Is there a gap in a qutrit chain with the moves 02 ↔ 20 and 11 ↔ 12 ↔ 22?

Each site of an infinite chain has the states |0⟩, |1⟩, |2⟩, and H = Σhᵢ, where hᵢ acts on 2 consecutive sites as P₁ + P₂ + P₃, with orthogonal projectors on
P₁: 3|02⟩ − |20⟩
P₂: |11⟩ − 2|12⟩ − |22⟩
P₃: the span of |01⟩, |10⟩, |21⟩
Bound Δ, the infimum of the positive spectrum over all finite defects and domain walls between zero-energy states.

All bounds are rounded outwards (lower ones down, upper ones up). The percentage width comes from the printed bounds, as does the percentage after “at least”, which is rounded down.

The moves conserve the count N(1) + N(2). Up to period 3, the repeating pattern on which no term acts is 0.

Upper bounds. H maps a finite defect in such patterns only to other shapes and positions of it, and any positive level among these is at least Δ (z is the Bloch phase per step, tried at ±1). A search of hundreds of defects for low levels gave these examples:
- …000 1 000… cannot move. On it H = 2.
- …000 2 000… only hops, in steps of 1. On it 10H = 10 − 3z − 3z⁻¹. At z = 1 this is 2/5.

On 3 sites, h₁+h₂ splits the strings on which it acts into connected classes:
001 (and 1 more with this spectrum): 1
002 020 200: [[9,−3,0], [−3,10,−3], [0,−3,1]]/10, eigenvalues 0, 7/10, 13/10
010 (and 2 more with this spectrum): 2
011 012 022 102 110 120 202 220: [[35,−10,−5,0,0,0,0,0], [−10,50,10,0,0,0,0,0], [−5,10,32,0,0,0,−9,0], [0,0,0,57,0,−9,0,0], [0,0,0,0,35,−10,0,−5], [0,0,0,−9,−10,23,0,10], [0,0,−9,0,0,0,30,−9], [0,0,0,0,−5,10,−9,8]]/30, eigenvalues 0.00975, 0.578, 0.746, 1, …
021 201: [[19,−3], [−3,11]]/10, eigenvalues 1, 2
111 112 121 122 211 212 221 222: [[2,−2,−2,−1,0,0,−1,0], [−2,5,0,0,0,0,0,−1], [−2,0,10,0,0,0,2,0], [−1,0,0,5,0,0,0,2], [0,0,0,0,7,−2,0,−1], [0,0,0,0,−2,10,0,2], [−1,0,2,0,0,0,7,0], [0,−1,0,2,−1,2,0,2]]/6, characteristic polynomial (x − 1)⁴(36x² − 72x + 5)², eigenvalues (6 − √31)/6 (×2), 1 (×4), (6 + √31)/6 (×2)

A short certificate, checked exactly, is M = 0.15{h₁,h₂} + 0.2{h₂,h₃} + 0.65{h₃,h₄} + 0.8{h₁,h₃} + 0.2{h₂,h₄} + {h₁,h₄} + ΣᵢΣ_P aᵢ(P) Pᵢ ≥ 0, where h = ΣP:
projector | a₁, a₂, a₃, a₄ | 1 − Σa
P₁ | 0.03, 0.4, 0.2, 0.23 | 0.14
P₂ | 0.1, 0.35, 0.4, 0.01 | 0.14
P₃ | 0.05, 0.4, 0.4, 0.01 | 0.14
The anticommutators have total weight 1 at each distance up to 3, as in H², and farther terms commute and have products ≥ 0. So the translates of M add up to at most H² − 0.14H, and Δ ≥ 0.14.

Lower bounds. Let εₘ be the least nonzero level of m consecutive terms with open ends. Terms more than 1 apart commute, so their products are ≥ 0, and ‖h‖ ≤ 1. Squaring the block and adding its translates, as Knabe did, then gives Δ ≥ (mεₘ − 1)/(m − 1), which no length below makes positive. More flexibly, a semidefinite program makes Σᵢⱼhᵢhⱼ/(m − |i − j|) − γΣhᵢ/m + Y⊗1 − 1⊗Y ≥ 0 on the block, where Y acts on the excited states of m − 1 terms, within each class of strings that they connect. Over all translates Y cancels and only distant products are missing, so H² ≥ γH and Δ ≥ γ.
m | largest matrix | εₘ ≥ | in the class of | unknowns in Y | γ | seconds
2 | 8 | 0.00974 | 011 | 5 | fails (≈ −0.86) | 0.02
3 | 31 | 0.00991 | 0011 | 83 | 0.333 | 0.1
4 | 80 | 0.00991 | 00011 | 776 | 0.399999 | 0.5
5 | 239 | 0.00991 | 000011 | – | not run | 0.1

What mattered at m = 4. Each version of that inequality is limited by a worst block state (uncertified), whose products at distance 0, 1, … add up to about the best γ, in units of its energy. With Y = 0 it has 48, 51, 1, ≈0% of its energy on successive terms, whereas Y forces equal shares.
version | % of its energy in the leading parts of h | products by distance | γ
Y = 0 | P₁: 48, P₃: 43, P₂: 9 | 1.000, −1.343, 0.038, 0.001 | none
no products beyond distance 1 | P₃: 59, P₂: 41 | 1.000, −0.733 | 0.266
full | P₁: 100 | 1.000, −0.600, ≈0, ≈0 | 0.399999

So 0.399999 ≤ Δ ≤ 2/5, a width of under 0.001% of the upper bound. The level ε₅ ≤ 0.00992, with 47, 51, 2, ≈0, ≈0% of its energy on successive terms, lies at least 97% below Δ: the ends put it inside the bulk gap.